A strict-correlation bound on the ground state of three electrons hopping on 5 sites of a square lattice

A finite lattice model has three spin-½ electrons, at most two per site. The sites are A (0,0), B (0,1), C (1,1), D (0,2), E (1,2):

  A
  B C
  D E

The Coulomb pair energy 100/r is rounded to w = 100, 71, 50, 45 at squared distances r² = 1, 2, 4, 5. A pair on one site has w = 200. An attraction −w to A (−200 on the site itself) gives the rounded site energies v = A −200, B −100, C −71, D −50, E −45. With n_i counting the particles on site i, the Hamiltonian is Ĥ = T + Σ v_i n_i + W, where W is the total repulsion and T hops with amplitude −t = −30 along the bonds AB, BC, BD, CE, DE. E₀ is its lowest eigenvalue.

Bounds are rounded outwards (lower ones down, upper ones up). Gaps come from the printed numbers.

The pair energies are
    A   B   C   D   E
A 200 100  71  50  45
B     200 100 100  71
C         200  71 100
D             200 100
E                 200

Upper bounds. Without hopping, the best configuration (list of occupied sites) is AAE, with repulsion 200 + 45 + 45 = 290 and site energy −445, so E₀ ≤ −155. A trial vector from diagonalizing 50 states of least |S_z| gives E₀ ≤ −236.31, with ⟨n⟩ = A 1.42, B 0.45, C 0.27, D 0.33, E 0.52 (rounding makes them total 2.99). Gaps are relative to the 81.31 that hopping gains.

Lower bounds. For any potential u, Ĥ = (T + Σ (v_i + u_i) n_i) + (W − Σ u_i n_i). The first part describes free fermions, and is at least the sum of its lowest filled levels, which are rounded down here. The second is classical, and is at least its minimum over the 30 configurations.
1. Take u = 0. The filled levels sum to −2·209.36 − 128.11 = −546.83. The classical minimum is 192, at ACD. So E₀ ≥ −354.83 (gap 146%).
2. Take u = −v, which leaves bare hopping. The filled levels sum to −2·64.08 − 19.87 = −148.03. The classical minimum is 290 − 445 = −155, at AAE. So E₀ ≥ −303.03 (gap 82%).
3. Take the mean field of the trial occupations, Σ_{j≠i} w_ij ⟨n_j⟩ + 100⟨n_i⟩, rounded and shifted: u = (38, 76, 40, 12, 0). The filled levels sum to −2·168.93 − 93.55 = −431.41. The classical minimum is 216 − 114 = 102, at ABE (tied with ACD). So E₀ ≥ −329.41 (gap 115%).
4. Maximize over u, which is Kohn–Sham theory with the strictly correlated functional, and round: u = (128, 67, 32, 11, 0). The filled levels sum to −2·106.41 − 77.77 = −290.59. The classical minimum is 216 − 195 = 21, at ABE (tied with ACD). So E₀ ≥ −269.59 (gap 41%).

Before u is rounded, mixtures of the free ground states and of the classical minima share one density, A 1.00, B 0.58, C 0.42, D 0.42, E 0.58 (uncertified). The determinant of the filled levels is itself a trial state, with energy at most −204.1. The gap of 33.28 has two sources: the trial vector lies 12.74 above step 4's sum of levels and 20.54 above its classical minimum. Eight of the vector's likeliest configurations are
configuration | repulsion W | Σu | W − Σu above its minimum | probability
ABE | 100 + 45 + 71 = 216 | 195 | 0 | 0.215
AAE | 200 + 45 + 45 = 290 | 256 | 13 | 0.213
AAD | 200 + 50 + 50 = 300 | 267 | 12 | 0.124
ABD | 100 + 50 + 100 = 250 | 206 | 23 | 0.093
ABC | 100 + 71 + 100 = 271 | 227 | 23 | 0.078
AAC | 200 + 71 + 71 = 342 | 288 | 33 | 0.074
ACD | 71 + 50 + 71 = 192 | 171 | 0 | 0.061
ACE | 71 + 45 + 100 = 216 | 160 | 35 | 0.038

Changing the hopping, with u optimized anew and each gap relative to that hopping's gain:
t | E₀ ≥, with u = 0 | E₀ ≥, best u | E₀ ≤ | gap
2 | −308.3 | −156.224 | −156.135 | 7.8%
5 | −309.6 | −161.72 | −160.50 | 22%
20 | −331.1 | −222.73 | −200.72 | 48%
30 | −354.9 | −269.59 | −236.31 | 41%
50 | −416.7 | −363.30 | −317.37 | 28%
200 | −1095.8 | −1070.03 | −1014.04 | 6.5%